Solvable potentials from below for a Morse-like well

(a) A particle on the line has H = −d²/dx² + V with V = (1/4)e^(−3x) − e^(−2x) − 4e^(−x) (ħ²/2m = 1). E₀ < E₁ < … are its levels. Bound the first levels from below, each by its own solvable potential, and enclose the spacing E₁ − E₀.
(b) As in (a), with V = (1/4)e^(−3x) − e^(−2x) − 16e^(−x).

Bounds are rounded outwards (lower ones down, upper ones up). Percentages and bounds on E₁ − E₀ come from the rounded numbers as printed.

(a) Put y = e^(−x) > 0, so that y′ = −y and V = y³/4 − y² − 4y.

By the min–max principle, V ≥ V₀ + C everywhere puts each level at least C above the matching level of V₀. The best V₀ can differ for each n.

Level n = 0. The Morse potential V₀ = y² − 8y has levels eₙ = −(7/2 − n)² for n < 7/2, and a continuum from 0. Since
  V − V₀ = y³/4 − 2y² + 4y = (1/4)y(y − 4)² ≥ 0
min–max gives E₀ ≥ −49/4.

Level n = 1. With the same comparison to V₀ = y² − 8y, min–max gives E₁ ≥ −25/4.

Level n = 2. With the same comparison to V₀ = y² − 8y, min–max gives E₂ ≥ −9/4.

Upper bounds. The eigenvalues of H on any two-dimensional subspace, its Ritz values, lie above E₀ and E₁ in turn. Take φ = y³ e^(−4y/3) and the orthogonal χ = (y − 9/4)φ. Matrix elements are taken as (g, Hh) = ∫(g′h′ + Vgh). Averaging over the normalized φ², ⟨yⁿ⁺¹⟩/⟨yⁿ⟩ = 3(n + 6)/8, so ⟨y⟩ = 9/4, ⟨y²⟩ = 189/32, ⟨y³⟩ = 567/32, ⟨y⁴⟩ = 15309/256 and ⟨y⁵⟩ = 229635/1024. Then
  (φ, Hφ) = ⟨y³/4 + 7y²/9 − 12y + 9⟩ = 567/128 + 147/32 − 27 + 9 = −1149/128
  (φ, Hχ) = ⟨y⁴/4 + 31y³/144 − 181y²/12 + 39y − 81/4⟩ = 15309/1024 + 1953/512 − 11403/128 + 351/4 − 81/4 = −2889/1024
  (χ, Hχ) = ⟨y⁵/4 − 25y⁴/72 − 3245y³/192 + 1279y²/16 − 459y/4 + 729/16⟩ = 229635/4096 − 42525/2048 − 613305/2048 + 241731/512 − 4131/16 + 729/16 = −19089/4096
  ‖χ‖² = ⟨y² − 9y/2 + 81/16⟩ = 189/32 − 81/8 + 81/16 = 27/32
The Ritz values solve (E + 1149/128)(E + 707/128) = 309123/32768, so E₀ ≤ −29/4 − √((221/128)² + 309123/32768) < −10.7 and E₁ ≤ −29/4 + √((221/128)² + 309123/32768) < −3.7.

So −12.3 ≤ E₀ ≤ −10.7 and −6.3 ≤ E₁ ≤ −3.7, which gives 4.4 ≤ E₁ − E₀ ≤ 8.6. Numerically (not certified) the levels are −10.88, −3.84 and −0.56, so the lower bounds −12.3, −6.3 and −2.3 miss by 20%, 35% and 25% of the first spacing.

(b) Put y = e^(−x) > 0, so that y′ = −y and V = y³/4 − y² − 16y.

Level n = 0. The Morse potential V₀ = 49y²/25 − 609y/25 has levels eₙ = −(41/5 − n)² for n < 41/5, and a continuum from 0. Since
  V − V₀ + 13/5 = y³/4 − 74y²/25 + 209y/25 + 13/5 = (1/4)y(y − 6)² + (1/25)(y − 8)² + 1/25 ≥ 0
min–max gives E₀ ≥ −1681/25 − 13/5 = −1746/25.

Level n = 1. The Morse potential V₀ = 16y²/9 − 212y/9 has levels eₙ = −(25/3 − n)² for n < 25/3, and a continuum from 0. Since
  V − V₀ + 1 = y³/4 − 25y²/9 + 68y/9 + 1 = (1/4)y(y − 28/5)² + (1/45)(y − 32/5)² + 101/1125 ≥ 0
min–max gives E₁ ≥ −484/9 − 1 = −493/9.

Level n = 2. With the same comparison to V₀ = 16y²/9 − 212y/9, min–max gives E₂ ≥ −361/9 − 1 = −370/9.

Upper bounds. Take φ = y¹⁰ e^(−2y) and the orthogonal χ = (y − 5)φ. Averaging over the normalized φ², ⟨yⁿ⁺¹⟩/⟨yⁿ⟩ = (n + 20)/4, so ⟨y⟩ = 5, ⟨y²⟩ = 105/4, ⟨y³⟩ = 1155/8, ⟨y⁴⟩ = 26565/32 and ⟨y⁵⟩ = 79695/16. Then
  (φ, Hφ) = ⟨y³/4 + 3y² − 56y + 100⟩ = 1155/32 + 315/4 − 280 + 100 = −2085/32
  (φ, Hχ) = ⟨y⁴/4 + 7y³/4 − 73y² + 390y − 500⟩ = 26565/128 + 8085/32 − 7665/4 + 1950 − 500 = −775/128
  (χ, Hχ) = ⟨y⁵/4 + y⁴/2 − 335y³/4 + 776y² − 2500y + 2500⟩ = 79695/64 + 26565/64 − 386925/32 + 20370 − 12500 + 2500 = −1955/32
  ‖χ‖² = ⟨y² − 10y + 25⟩ = 105/4 − 50 + 25 = 5/4
The Ritz values solve (E + 2085/32)(E + 391/8) = 120125/4096, so E₀ ≤ −3649/64 − √((521/64)² + 120125/4096) < −66.7 and E₁ ≤ −3649/64 + √((521/64)² + 120125/4096) < −47.2.

So −69.9 ≤ E₀ ≤ −66.7 and −54.8 ≤ E₁ ≤ −47.2, which gives 11.9 ≤ E₁ − E₀ ≤ 22.7. Numerically (not certified) the levels are −66.89, −47.45 and −31.72, so the lower bounds −69.9, −54.8 and −41.2 miss by 15%, 38% and 49% of the first spacing.